Self-gravitating matter in 2D: 16 fermions (10 up, 6 down)

In the 2D continuum, with ħ = G = m = 1, 16 fermions (10 up, 6 down) have H = Σ pᵢ²/2 − Σ 1/rᵢⱼ, with 120 pairs. Bound the lowest energy E at zero total momentum.

Final and intermediate bounds are rounded outwards (lower ones down, upper ones up). Gaps come from the printed bounds.

1. Pairs. Since Σ pᵢ² = Σ (pᵢ − pⱼ)²/16, H is 1/8 of a sum over pairs of −∇² − 8/r, whose lowest even and odd levels are −64 and −64/9. Ignoring the Pauli principle, E ≥ −15·64 = −960.
The swaps of internal states sum to at least the total content (column − row) of the Young diagram with rows 10, 6, which is 45 + 9 = 54. So on average at least 87 pairs are odd in space, and E ≥ −(1/8)(33·64 + 87·(64/9)) = −1024/3 ≥ −341.34.

2. Each particle as a nucleus. Following Lévy-Leblond, H = Σᵢ Σⱼ (pⱼ²/30 − 1/(2rᵢⱼ)) over j ≠ i. For each i the other 15 are independent fermions with levels −15/(8n²), where n = 1/2, 3/2, 5/2, … has 1, 3, 5, … orbitals.
For ten choices of i they fill the shells as 2, 6, 7, and Σ 1/n² = 2/(1/4) + 6/(9/4) + 7/(25/4) = 884/75.
For six choices of i they fill the shells as 2, 6, 6, 1, and Σ 1/n² = 2/(1/4) + 6/(9/4) + 6/(25/4) + 1/(49/4) = 43028/3675.
So E ≥ −(15/8)·(10·(884/75) + 6·(43028/3675)) = −86416/245 ≥ −352.72.

3. A determinant. Fill the unit oscillator's orbitals, labelled by right and left circular quanta: (0,0) (1,0) (0,1) (2,0) (1,1) (0,2) (3,0) (2,1) (1,2) (0,3) for spin up; (0,0) (1,0) (0,1) (2,0) (1,1) (0,2) for spin down. The pair distribution follows from the form factors ⟨a|e^(ik·r)|b⟩, quoted without e^(−x/2), where x = k²/2. Each mode contributes the Laguerre polynomial Lₙ(y) on the diagonal, and the squared modulus (m!/n!)y^(n−m)[Lₘ^(n−m)(y)]² between m < n quanta, with y = x/2.
The diagonal form factors sum to 16 − 14x + 3x² − x³/6, whose square is 256 − 448x + 292x² − 268x³/3 + 41x⁴/3 − x⁵ + x⁶/36.
Exchange removes the sum of all squared moduli, 10 + 10x² − 5x³ + 25x⁴/12 − x⁵/3 + x⁶/36 (spin up) and 6 + 4x² − x³ + x⁴/4 (spin down).
Halving the rest, Σ⟨e^(ik·rᵢⱼ)⟩ = (120 − 224x + 139x² − 125x³/3 + 17x⁴/3 − x⁵/3)e^(−x). By Fourier transformation, xʲe^(−x) adds to ⟨rˢ⟩ the Gaussian's value times (−s/2)(1 − s/2)…(j − 1 − s/2).
In Σ⟨1/rᵢⱼ⟩ the powers of x count as 1, 1/2, 3/4, 15/8, … times √(π/2), which gives (120 − 112 + 417/4 − 625/8 + 595/16 − 315/32)·√(π/2) ≥ 77.039.
No particle can lose a quantum, so the centre of mass is in its ground state, and the relative motion has the oscillator energy 28 + 15 = 43, half of it kinetic.
The best dilation gives E ≤ −77.039²/86 ≤ −69.01. Jensen's inequality with Σ⟨rᵢⱼ²⟩ = 688 would have given only −120³/(688·86) ≤ −29.20.

Result: −341.34 ≤ E ≤ −69.01. Relative to the trial state's total binding, 69.01, the gaps are 1291% (pairs), 395% (even and odd pairs) and 411% (Lévy-Leblond). As bosons in one Gaussian, the 16 would reach −(120·√(π/2))²/30 ≤ −753.98, so the Pauli principle costs at least 412.64.

Second case. With ħ = G = m = 1, 16 fermions (9 up, 7 down) have H = Σ pᵢ²/2 − Σ 1/rᵢⱼ, with 120 pairs.

1. Pairs. Since Σ pᵢ² = Σ (pᵢ − pⱼ)²/16, H is 1/8 of a sum over pairs of −∇² − 8/r, whose lowest even and odd levels are −64 and −64/9. Ignoring the Pauli principle, E ≥ −15·64 = −960.
The swaps of internal states sum to at least the total content (column − row) of the Young diagram with rows 9, 7, which is 36 + 14 = 50. So on average at least 85 pairs are odd in space, and E ≥ −(1/8)(35·64 + 85·(64/9)) = −3200/9 ≥ −355.56.

2. Each particle as a nucleus. Following Lévy-Leblond, H = Σᵢ Σⱼ (pⱼ²/30 − 1/(2rᵢⱼ)) over j ≠ i. For each i the other 15 are independent fermions with levels −15/(8n²), where n = 1/2, 3/2, 5/2, … has 1, 3, 5, … orbitals.
For 16 choices of i they fill the shells as 2, 6, 7, and Σ 1/n² = 2/(1/4) + 6/(9/4) + 7/(25/4) = 884/75.
So E ≥ −(15/8)·(16·(884/75)) = −353.6.

3. A determinant. Fill the unit oscillator's orbitals, labelled by right and left circular quanta: (0,0) (1,0) (0,1) (2,0) (1,1) (0,2) (3,0) (2,1) (1,2) for spin up; (0,0) (1,0) (0,1) (2,0) (1,1) (0,2) (2,1) for spin down.
The diagonal form factors sum to 16 − 14x + 13x²/4 − 5x³/24, whose square is 256 − 448x + 300x² − 293x³/3 + 787x⁴/48 − 65x⁵/48 + 25x⁶/576.
Exchange removes the sum of all squared moduli, 9 + 31x²/4 − 7x³/2 + 287x⁴/192 − 47x⁵/192 + 49x⁶/2304 (spin up) and 7 + 15x²/4 − x³/2 + 13x⁴/64 − x⁵/64 + x⁶/256 (spin down).
Halving the rest, Σ⟨e^(ik·rᵢⱼ)⟩ = (120 − 224x + 577x²/4 − 281x³/6 + 1411x⁴/192 − 35x⁵/64 + 7x⁶/768)e^(−x).
In Σ⟨1/rᵢⱼ⟩ the powers of x count as 1, 1/2, 3/4, 15/8, … times √(π/2), which gives (120 − 112 + 1731/16 − 1405/16 + 49385/1024 − 33075/2048 + 24255/16384)·√(π/2) ≥ 77.621.
No particle can lose a quantum, so the centre of mass is in its ground state, and the relative motion has the oscillator energy 28 + 15 = 43, half of it kinetic.
The best dilation gives E ≤ −77.621²/86 ≤ −70.05. Jensen's inequality with Σ⟨rᵢⱼ²⟩ = 688 would have given only −120³/(688·86) ≤ −29.20.

Result: −353.6 ≤ E ≤ −70.05. Relative to the trial state's total binding, 70.05, the gaps are 1270% (pairs), 408% (even and odd pairs) and 405% (Lévy-Leblond). As bosons in one Gaussian, the 16 would reach −(120·√(π/2))²/30 ≤ −753.98, so the Pauli principle costs at least 400.38.